Cutting planes from counting electrons and coupling spins: 8 electrons in 6 orbitals of Ni(CH₂)(NH₃)₂ with its Ni–C bond stretched to 2.85 Å

Ni(CH₂)(NH₃)₂, trigonal planar at the metal, with its Ni–C bond stretched from 1.76 to 2.85 Å. Its heavy atoms lie in the yz plane. We keep 8 electrons in 6 localized ROHF/def2-SVP orbitals of the triplet, and freeze the other 48. Filled in the mean field: 1 = dxy(Ni), 2 = d(Ni), 3 = σ(Ni–C). Half filled: 4 = d′(Ni), 5 = pz(C). Empty: 6 = σ*(Ni–C).

H = Σ h_pq E_pq + ½ Σ (pq|rs)(E_pq E_rs − δ_qr E_ps), where E_pq = a_p†a_q + b_p†b_q, and a and b annihilate up and down electrons. Our bounds are for this finite model, defined by these rounded integrals, with h_pq = h_qp, (pq|rs) = (qp|rs) = (rs|pq) and all others zero. Repulsion integrals under 2 were replaced by their mean field. All energies are in millihartree.
h11 = −4619, h22 = −4406, h33 = −2421, h44 = −4542, h55 = −1942, h66 = −2298, h13 = −1, h14 = −4, h16 = −10, h23 = 145, h24 = −84, h26 = 491, h34 = 136, h36 = −61, h46 = −47
(11|11) = 968, (11|22) = 871, (11|33) = 246, (11|44) = 903, (11|55) = 181, (11|66) = 385, (22|22) = 887, (22|33) = 238, (22|44) = 846, (22|55) = 177, (22|66) = 379, (33|33) = 518, (33|44) = 246, (33|55) = 438, (33|66) = 275, (44|44) = 972, (44|55) = 181, (44|66) = 382, (55|55) = 516, (55|66) = 226, (66|66) = 290
(12|12) = 28, (14|14) = 34, (16|16) = 8, (23|23) = 3, (24|24) = 39, (26|26) = 33, (34|34) = 3, (35|35) = 52, (36|36) = 51, (46|46) = 9, (56|56) = 6
(11|16) = 3, (11|23) = −37, (11|24) = 26, (11|26) = −119, (11|34) = −34, (11|36) = 51, (11|46) = 14, (22|14) = 2, (22|16) = 2, (22|23) = −36, (22|24) = 7, (22|26) = −121, (22|34) = −30, (22|36) = 50, (22|46) = 19, (33|24) = 4, (33|26) = −10, (33|34) = 11, (33|36) = −94, (33|46) = −9, (44|16) = 3, (44|23) = −36, (44|24) = 7, (44|26) = −117, (44|34) = −35, (44|36) = 49, (44|46) = 22, (55|23) = 2, (55|24) = 2, (55|26) = −5, (55|34) = 14, (55|36) = −92, (55|46) = −8, (66|23) = −8, (66|26) = −26, (66|34) = −6, (66|36) = 2, (66|46) = 3
(12|14) = −11, (12|16) = −4, (13|16) = 2, (14|16) = 2, (23|24) = −2, (23|26) = 9, (23|34) = 2, (23|36) = −3, (24|34) = −3, (24|46) = −9, (26|34) = 5, (26|36) = −5, (26|46) = −4, (34|36) = −9, (35|45) = 3, (35|56) = −14, (36|46) = 4

How far can a lower bound on the energy E of the lowest triplet be raised by linear inequalities that can be derived by hand, with no new matrix conditions? The variational 2-RDM (two-electron reduced density matrix) lower bound, or bootstrap, is a semidefinite program. Its unknowns are the one- and two-body moments (expectation values), and it minimizes ⟨H⟩ under conditions that the true state meets. The moments that it finds, the minimizer, need not be those of any state. They can be taken real, and averaged over spin rotations and the changes of orbitals' signs that leave H unchanged. For an open shell, averaging over rotations makes the program smaller but the bound weaker. We start with the sum rules ⟨N⟩ = 8, ⟨E_pq N⟩ = 8⟨E_pq⟩ and ⟨S²⟩ = 2, and with ⟨O†O⟩ ≥ 0 for every O that removes two electrons (the P condition), adds two (Q) or moves one (G). At each step we try several further conditions, and keep the cheapest that gains at least three quarters as much as the best.

For orbital 1, say, n1 = E11, m1 = 2 − n1, q1 = n1 − 1, S1 is its spin, and z1, s1 and d1 project on zero, single and double occupation. A configuration lists the number of electrons in each orbital. The upper bound comes from a trial state, here the lowest triplet eigenvector, at −16016.030. Its main configurations, with their weights rounded down, are 222110 98.6%, 221111 0.34%, 220112 0.33%, 212111 0.20%, 212210 0.18%, 202112 0.12%. Numbers are computed in floating point unless they are called proved. Proved bounds are rounded outwards. Unproved energies and gains can be off by 1 in their last digit, as we round them so that they add up. Working uses the printed numbers, an expectation value given without working uses the unrounded moments, and a 0 may be a small number rounded.

Step 1. P, Q and G give −16021.088, which leaves a gap of 5.058. We show a few of the moments, rounded, in units of 10⁻⁴. We mostly pick ones that differ a lot from the trial state's, or that a test below depends on.
moment | meaning | trial state | minimizer
m2 | holes in d(Ni) | 73 | 450
q4 | excess electrons in d′(Ni) | 24 | 218
m2m3 | holes in d(Ni) times holes in σ(Ni–C) | 8 | 247
m2q4 | holes in d(Ni) times excess electrons in d′(Ni) | 23 | 334
m3n6 | holes in σ(Ni–C) times electrons in σ*(Ni–C) | 184 | 475
m3q5 | holes in σ(Ni–C) times excess electrons in pz(C) | 0 | 121
E62² | a pair from d(Ni) to σ*(Ni–C) | −714 | −1808
Against the trial state, the minimizer changes the terms of H that move no electrons by +7.11. Among the others, it saves most on moving a pair from d(Ni) to σ*(Ni–C) (−3.61), then a pair from σ(Ni–C) to σ*(Ni–C) (−3.15), then an electron from σ(Ni–C) to σ*(Ni–C) (−2.50).

To find the numbered tests, we scan thousands of simple inequalities at the minimizer, and pick a few that it breaks, favouring short ones with a large estimated gain.

(1) An odd number of electrons in σ(Ni–C) and σ*(Ni–C) leaves a net spin. With Y = m3 − 2 q5 − n6 + 1 and T = S3 + S6, Y + 2Tz is odd, so its square is at least 1, and averaging over rotations gives 3Y² + 4T² ≥ 3.
⟨Y²⟩ = ⟨5 + 3 m3 − 4 q5 − n6 + 2 z3 − 4 s5 + 2 d6 − 4 m3q5 − 2 m3n6 + 4 q5n6⟩ = 50000 + 3(251) − 4(89) − 406 + 2(88) − 4(9910) + 2(174) − 4(121) − 2(475) + 4(44) = 9617
⟨T²⟩ = ⟨¾ s3 + ¾ s6 + 2 S3·S6⟩ = ¾(74) + ¾(57) + 2(−12) ≈ 74
⟨3Y² + 4T² − 3⟩ = 3(9617) + 4(74) − 30000 = −853, which is impossible. The trial state gives 280. Mixing in 853/1133 ≈ 75% of the trial state would repair it, so alone it can close at most that much of the gap.

(2) X = m1 + m2 − q4, or 5 less the electrons in dxy(Ni), d(Ni) and d′(Ni), takes integer values, so X² ≥ X.
⟨X⟩ = ⟨m1 + m2 − q4⟩ = 12 + 450 − 218 = 244
⟨X²⟩ = ⟨1 + m1 + m2 + 2 z1 + 2 z2 − s4 + 2 m1m2 − 2 m1q4 − 2 m2q4⟩ = 10000 + 12 + 450 + 2(3) + 2(86) − 9782 + 2(0) − 2(12) − 2(334) = 166
⟨½X(X − 1)⟩ = ½(166) − ½(244) = −39, which is impossible. The trial state gives 15.3. So alone it can close at most 39/54.3 ≈ 72% of the gap.

(3) An orbital that is empty or doubly occupied acts as a spin ½ (Anderson's pseudospin), which adding a pair flips. W = ¼[(n2 − 1)(n3 − 1) + (E23² + E32²)] is a product of the pseudospins of d(Ni) and σ(Ni–C). It is ¼ or −¾ if neither is singly occupied, and otherwise 0. So W ≤ ¼(1 − s2).
⟨¼(1 − s2) − W⟩ = ⟨¼ m3 + ½ z2 − ¼ m2m3 − ½ E32²⟩ = ¼(251) + ½(86) − ¼(247) − ½(158) = −35, which is impossible. The trial state gives 12. So alone it can close at most 35/47 ≈ 74% of the gap.

A triangle inequality says that the probabilities of an occupation pattern on three spin orbitals and of its opposite have a nonnegative sum.
A condition's cost is its number of Lagrange multipliers: one for an equation or inequality, and r(r + 1)/2 for each spin block with r rows, which makes 2034 for P, Q and G. Its gain is the rise in the bound when we add it and solve again.
condition | cost | gain
(1) alone | 1 | 0.321
(2) alone | 1 | 0.301
(3) alone | 1 | 0.231
(1), (2) and (3) | 3 | 0.473
(2) for every choice of orbitals | 20 | 0.313
(3) for every choice of orbitals | 30 | 0.281
(1) for every choice of orbitals | 60 | 0.321
all triangle inequalities | 440 | 0.068
We keep (1), (2) and (3), and the gap falls to 4.585.

Step 2.
moment | meaning | trial state | minimizer
m2 | holes in d(Ni) | 73 | 301
n6 | electrons in σ*(Ni–C) | 164 | 363
q4 | excess electrons in d′(Ni) | 24 | 167
S2·S5 | spin correlation of d(Ni) and pz(C) | 9 | 74
E63² | a pair from σ(Ni–C) to σ*(Ni–C) | −1151 | −1745

(4) While d(Ni) holds one electron, the other orbitals have spin ½ or 3/2, to make 1 in all. Then S2·S = ½(S² + S2² − (S − S2)²) is 1 or −½. So S2·S ≤ s2.
⟨S2·S⟩ = ⟨¾ s2 + S1·S2 + S2·S3 + S2·S4 + S2·S5 + S2·S6⟩ = ¾(156) + 0 + 18 + 2 + 74 + (−25) = 186
⟨s2 − S2·S⟩ = 156 − 186 = −30, which is impossible. The trial state gives 8.2. So alone it can close at most 30/38.2 ≈ 79% of the gap.

(5) The spin of pz(C) can couple to d(Ni) only while that holds one electron, and S2·S5 is −¾ in a singlet and ¼ in a triplet. So S2·S5 ≤ ¼ s2.
⟨¼ s2 − S2·S5⟩ = ¼(156) − 74 = −35, which is impossible. The trial state gives 3.

(6) X = q4 + q5 − m1, the electrons in dxy(Ni), d′(Ni) and pz(C) less 4, takes integer values, so X² ≥ X.
⟨X⟩ = ⟨q4 + q5 − m1⟩ = 167 + 70 − 23 = 214
⟨X²⟩ = ⟨2 + m1 + 2 z1 − s4 − s5 − 2 m1q4 − 2 m1q5 + 2 q4q5⟩ = 20000 + 23 + 2(3) − 9832 − 9929 − 2(23) − 2(12) + 2(−26) = 146
⟨½X(X − 1)⟩ = ½(146) − ½(214) = −34, which is impossible. The trial state gives 2.6.

condition | cost | gain
(4) alone | 1 | 0.059
(5) alone | 1 | 0.111
(6) alone | 1 | 0.082
(4), (5) and (6) | 3 | 0.169
(4) for every choice of orbitals | 6 | 0.080
(6) for every choice of orbitals | 20 | 0.082
(5) for every choice of orbitals | 30 | 0.174
all triangle inequalities | 440 | 0.022
We keep (4), (5) and (6), and the gap falls to 4.416.

Step 3. The unit is now 10⁻⁵.
moment | meaning | trial state | minimizer
m2 | holes in d(Ni) | 732 | 2901
q4 | excess electrons in d′(Ni) | 238 | 1635
m3n6 | holes in σ(Ni–C) times electrons in σ*(Ni–C) | 1836 | 4910
S3·S4 | spin correlation of σ(Ni–C) and d′(Ni) | 79 | 496
E63² | a pair from σ(Ni–C) to σ*(Ni–C) | −11511 | −17616

(7) While σ(Ni–C) holds one electron, the other orbitals have spin ½ or 3/2, to make 1 in all. Then S3·S = ½(S² + S3² − (S − S3)²) is 1 or −½. So S3·S ≤ s3.
⟨S3·S⟩ = ⟨¾ s3 + S1·S3 + S2·S3 + S3·S4 + S3·S5 + S3·S6⟩ = ¾(903) + 52 + 174 + 496 + (−53) + (−88) ≈ 1258
⟨s3 − S3·S⟩ = 903 − 1258 = −355, which is impossible. The trial state gives 32.

(8) The spin of d′(Ni) can couple to σ(Ni–C) only while that holds one electron. So S3·S4 ≤ ¼ s3.
⟨¼ s3 − S3·S4⟩ = ¼(903) − 496 ≈ −270, which is impossible. The trial state gives 30.

(9) An odd number of electrons in d(Ni) and σ*(Ni–C) leaves a net spin. With Y = m2 + 2 m3 − 2 q5 − n6 − 1 and T = S2 + S6, Y + 2Tz is odd, so 3Y² + 4T² ≥ 3.
⟨Y²⟩ = ⟨5 − m2 + 4 q5 + 3 n6 + 2 z2 + 8 z3 − 4 s5 + 2 d6 + 4 m2m3 − 4 m2q5 − 2 m2n6 − 8 m3q5 − 4 m3n6 + 4 q5n6⟩ = 500000 − 2901 + 4(653) + 3(3637) + 2(688) + 8(933) − 4(99318) + 2(1477) + 4(1832) − 4(335) − 2(3658) − 8(1356) − 4(4910) + 4(1071) = 97612
⟨T²⟩ = ⟨¾ s2 + ¾ s6 + 2 S2·S6⟩ = ¾(1525) + ¾(683) + 2(−225) = 1206
⟨3Y² + 4T² − 3⟩ = 3(97612) + 4(1206) − 300000 = −2340, which is impossible. The trial state gives 1676. So alone it can close at most 2340/4016 ≈ 58% of the gap.

condition | cost | gain
(7) alone | 1 | 0.064
(8) alone | 1 | 0.044
(9) alone | 1 | 0.034
(7), (8) and (9) | 3 | 0.091
(7) for every choice of orbitals | 6 | 0.073
(8) for every choice of orbitals | 30 | 0.046
all triangle inequalities | 440 | 0.000
We keep (7), (8) and (9), and the gap falls to 4.325.

One more scan finds no promising inequality that differs much from the earlier tests, so we stop.

Erdahl's T1 condition is ⟨O†O + OO†⟩ ≥ 0 for any sum O of products of three annihilators. The three-body terms cancel. T2 is like T1, but for products of a creator followed by two annihilators. T2′ extends T2 by letting each of its two squares add its own single annihilators, on any of the same orbitals, to O.
These three additions cost 9, and close 14% of the gap. Leaving out each addition in turn would lose 0.590, 0.169 and 0.091. For comparison, P, Q and G would leave 3.831 with all of T1 at a cost of 2695, or 0.147 with all of T2′ at a cost of 30201. On top of all of T2′, our inequalities would add next to nothing.

For the member of the multiplet with Sz = S, which S₊ annihilates, instead of the average over rotations, P, Q and G alone would cost 5772 and leave an energy gap of 1.551.

For the conditions that we kept, the Lagrange multipliers write H as a constant plus terms with nonnegative expectation values (a sum-of-squares certificate, too long to print). Rounding them and the trial state, checking in exact arithmetic and rounding the result outwards proves −16020.356 ≤ E ≤ −16016.030.
Evaluating the certificate in the trial state shows where the remaining gap is, rounded so as to add up: 0.192 in P, 1.387 in Q, 2.246 in G, 0.434 in (1), (2) and (3), 0.018 in (4), (5) and (6) and 0.048 in (7), (8) and (9).